Ground-state phase diagram of the 3-state Potts model on the Shastry–Sutherland lattice

The infinite Shastry–Sutherland lattice has sites (1,−2), (−2,−1), (2,1), (−1,2), repeated with periods (6,0) and (0,6), with metric R² = x² + y². Each site has one of 3 colours s, and H = Σ J δ(sᵢ, sⱼ), counting each pair once, with couplings labelled by symmetry class.

class | R² | example | pairs per site
1 | 8 | (4,−1) to (2,1) | 1/2
2 | 10 | (2,1) to (−1,2) | 2
6 | 36 | (−4,1) to (2,1) | 2

Bound the ground-state energy per site, E₀, for all real J₁, J₂ and J₆.

With spatial averages P = ⟨δ(sᵢ, sⱼ)⟩, the energy per site is E = (1/2)J₁P₁ + 2J₂P₂ + 2J₆P₆. An inequality that holds in every state of a small cluster can be averaged over all the cluster's symmetry images. That makes it a linear constraint on these moments in any configuration, periodic or not. Below, a, b, c, … are the values on a cluster's sites, in order, and brackets give the classes of their pairs.

On the triangle a (1,−2), b (2,1), c (1,4) [ab, bc in class 2; ac in 6], weights 1, −1, 1 give ⟨Σ N²⟩ = 3 − 4P₂ + 2P₆ ≥ 1, or L₁ = 1 − 2P₂ + P₆ ≥ 0. Here N is the total weight of the sites of one colour, and 3 integers with a given sum have the least Σ N² when as equal as possible.
On the triangle a (2,1), b (−1,2), c (1,4) [bc in 1; ab, ac in 2], weights −1, 1, 1 give ⟨Σ N²⟩ = 3 + 2P₁ − 4P₂ ≥ 1, or L₂ = 1 + P₁ − 2P₂ ≥ 0.
On (−4,1), (2,1), (1,4) [bc in 2; ac in a further class 5, with R² = 34; ab in 6], weights −1, 1, 1 give ⟨Σ N²⟩ = 3 + 2P₂ − 2P₆ − 2P₅ ≥ 1, or 1 + P₂ − P₆ − P₅ ≥ 0. On a (4,−1), b (2,1), c (−1,2), d (1,4) [ab, cd in 1; bc, bd in 2; ac, ad in 5], unit weights give ⟨Σ N²⟩ = 4 + 4P₁ + 4P₂ + 4P₅ ≥ 4+1+1, or −1 + 2P₁ + 2P₂ + 2P₅ ≥ 0. Adding these two with weights 2 and 1 cancels P₅ and leaves L₃ = 1 + 2P₁ + 4P₂ − 2P₆ ≥ 0.
On a (1,−2), b (−2,−1), c (2,1), d (−1,2), e (1,4), with [ab] for δ(a, b), add these lines, whose means follow the arrows:
  −2[de] → −2P₁
  [ab] + [ac] + [bd] + [ce] → 4P₂
  2[ae] → 2P₆
  [bc] − [ad] → 0, in a further class 3, with R² = 20
Over 3⁵ states the least sum is −1, so L₄ = 1 − 2P₁ + 4P₂ + 2P₆ ≥ 0.
On a (−1,−4), b (5,−4), c (4,−1), d (2,1), e (−1,2), f (5,2), add:
  4[cd] → 4P₁
  3([cf] + [df]) + 2([bc] + [de]) → 10P₂
  2([bf] + [ef]) + [ab] + [ae] → 6P₆
  [bd] + [ce] − ([ac] + [ad]) → 0, in class 5
Over 3⁶ states the least sum is 2, so L₅ = −1 + 2P₁ + 5P₂ + 3P₆ ≥ 0.
On a (1,−2), b (4,−1), c (2,1), d (−1,2), e (5,2), f (1,4), add:
  [bc] + [df] → 2P₁
  [ab] + [ac] + [be] + [cd] + [ce] + [cf] → 6P₂
  [af] + [de] → 2P₆
Over 3⁶ states the least sum is 1, so L₆ = −1 + 2P₁ + 6P₂ + 2P₆ ≥ 0.
On a (2,−5), b (−1,−4), c (−5,−2), d (1,−2), e (−2,−1), f (4,−1), g (−4,1), k (2,1), l (−1,2), m (5,2), o (1,4), p (−2,5), add:
  10([bd] + [eg] + [fk] + [lo]) → 40P₁
  9([de] + [dk] + [el] + [kl]) + 8([be] + [df] + [gl] + [ko]) + 6([ab] + [cg] + [fm] + [op]) + 3([ad] + [ce] + [km] + [lp]) → 104P₂
  9([bl] + [do] + [ef] + [gk]) + 3([ak] + [cd] + [ep] + [lm]) → 48P₆
  6([dl] + [ek]) − 3([af] + [bc] + [gp] + [mo]) → 0, in class 3
  [bk] + [dg] + [eo] + [fl] − ([bf] + [bg] + [fo] + [go]) → 0, in class 5
Over 3¹² states the least sum is 20, so L₇ = −5 + 10P₁ + 26P₂ + 12P₆ ≥ 0.

These, with the obvious P₁ ≥ 0, 1 − P₁ ≥ 0, P₂ ≥ 0, P₆ ≥ 0 and 1 − P₆ ≥ 0, enclose a polytope with 14 vertices. As E is linear, its least value at a vertex bounds E₀ from below.

vertex | k with Lₖ = 0 | P₁ | P₂ | P₆ | E
I | 1, 2 | 1 | 1 | 1 | (J₁ + 4J₂ + 4J₆)/2
II | – | 1 | 0 | 1 | (J₁ + 4J₆)/2
III | 3 | 1/2 | 0 | 1 | (J₁ + 8J₆)/4
IV | 2 | 0 | 1/2 | 1 | J₂ + 2J₆
V | 3 | 0 | 1/4 | 1 | (J₂ + 4J₆)/2
VI | 1 | 1 | 1/2 | 0 | (J₁ + 2J₂)/2
VII | 4 | 1 | 1/4 | 0 | (J₁ + J₂)/2
VIII | 4 | 1 | 0 | 1/2 | (J₁ + 2J₆)/2
IX | 1, 2 | 0 | 1/2 | 0 | J₂
X | 4, 5, 6, 7 | 1/2 | 0 | 0 | J₁/4
XI | 3, 6 | 0 | 0 | 1/2 | J₆
XII | 5 | 0 | 1/5 | 0 | 2J₂/5
XIII | 5, 7 | 0 | 1/6 | 1/18 | (3J₂ + J₆)/9
XIV | 6, 7 | 0 | 1/10 | 1/5 | (J₂ + 2J₆)/5

Periodic structures realize these:
I: colour 1 everywhere.
II: colour 1 where x ≡ 0 mod 2; otherwise colour 2 (4-site cell).
III: colour 1 where x + y ≡ 1 mod 3; colour 2 for 2; otherwise colour 3 (4-site cell).
IV: colour 1 where y ≡ 2 mod 3; otherwise colour 2 (4-site cell).
V: colour 1 where x ≡ 4 mod 6; colour 2 for 1; otherwise colour 3 (4-site cell).
VI: colour 1 where x + y ≡ 1 mod 4; otherwise colour 2 (8-site cell).
VII: colour 1 where x + y ≡ 3 mod 12; colour 2 for 7, 11; otherwise colour 3 (8-site cell).
VIII: colour 1 where x + y ≡ 1, 5 mod 12; colour 2 for 7, 11; otherwise colour 3 (8-site cell).
IX: colour 1 where 3x − y ≡ 1, 11 mod 12; otherwise colour 2 (8-site cell).
X: colour 1 where x − y ≡ 0, 1, 8 mod 9; colour 2 for 5, 6, 7; otherwise colour 3 (12-site cell).
XI: colour 1 where y ≡ 1, 5 mod 9; colour 2 for 4, 8; otherwise colour 3 (12-site cell).
XII: colour 1 at (−2,−13), (2,−11), (−7,−10), (7,−8), (4,−7), (−4,−5), (5,−4), (1,−2), (10,−1), (2,1), (−1,2), (−5,4), (4,5), (8,7), (−7,8), (1,10), (10,11), (−4,13), (5,14), (−5,16); colour 2 at (4,−13), (8,−11), (−1,−10), (−5,−8), (10,−7), (2,−5), (−7,−4), (7,−2), (−2,−1), (8,1), (5,2), (1,4), (10,5), (−4,7), (−1,8), (7,10), (−2,11), (2,13), (−7,14), (1,16); otherwise colour 3, with periods (18,0), (0,30) (60-site cell).

No structure was found for XIII or XIV, so the bounds do not meet everywhere. At J₁ = 26, J₂ = 16, J₆ = 7, for example, XIV and XII give 6 ≤ E₀ ≤ 32/5, a gap of 0.76% of the range of the realized vertices' energies, 32/5 to 59. A structure found away from the vertices narrows this gap. A realized vertex is a ground state wherever no adjacent vertex (in brackets) is lower, for example:
VI: J₂ + 2J₆ ≥ 0 (I), J₂ ≤ 0 (VII), J₁ ≤ 0 (IX).
VII: J₂ ≥ 0 (VI), 2J₆ ≥ J₂ (VIII), J₁ + 2J₂ ≤ 0 (X).
VIII: J₆ ≥ 0 (II), J₂ ≥ 2J₆ (VII), J₁ + 4J₆ ≤ 0 (X).
IX: J₁ + 2J₂ + 4J₆ ≥ 0 (I), J₆ ≥ 0 (IV), J₁ ≥ 0 (VI), J₂ ≤ 0 (XII).
X: J₁ + 2J₂ ≥ 0 (VII), J₁ + 4J₆ ≥ 0 (VIII), 4J₆ ≥ J₁ (XI), 8J₂ ≥ 5J₁ (XII), 12J₂ + 4J₆ ≥ 9J₁ (XIII), 4J₂ + 8J₆ ≥ 5J₁ (XIV).
XI: J₁ + 4J₆ ≥ 0 (III), J₂ + 2J₆ ≥ 0 (V), J₁ ≥ 4J₆ (X), J₂ ≥ 3J₆ (XIV).
XII: J₂ ≥ 0 (IX), 5J₁ ≥ 8J₂ (X), 5J₆ ≥ 3J₂ (XIII).

The last table starts from the box in which each moment has its own range, and admits the Lₖ by cluster size. It counts the region's vertices and those that a structure realizes. The searches whose results were kept took 0.7 s.

inequalities | vertices | realized | relative volume
none | 8 | 2 | 1.57
up to 3 sites | 8 | 5 | 1.04
up to 4 sites | 10 | 8 | 1.03
up to 5 sites | 12 | 11 | 1.01
up to 6 sites | 13 | 12 | 1.0002
up to 12 sites | 14 | 12 | 1.0000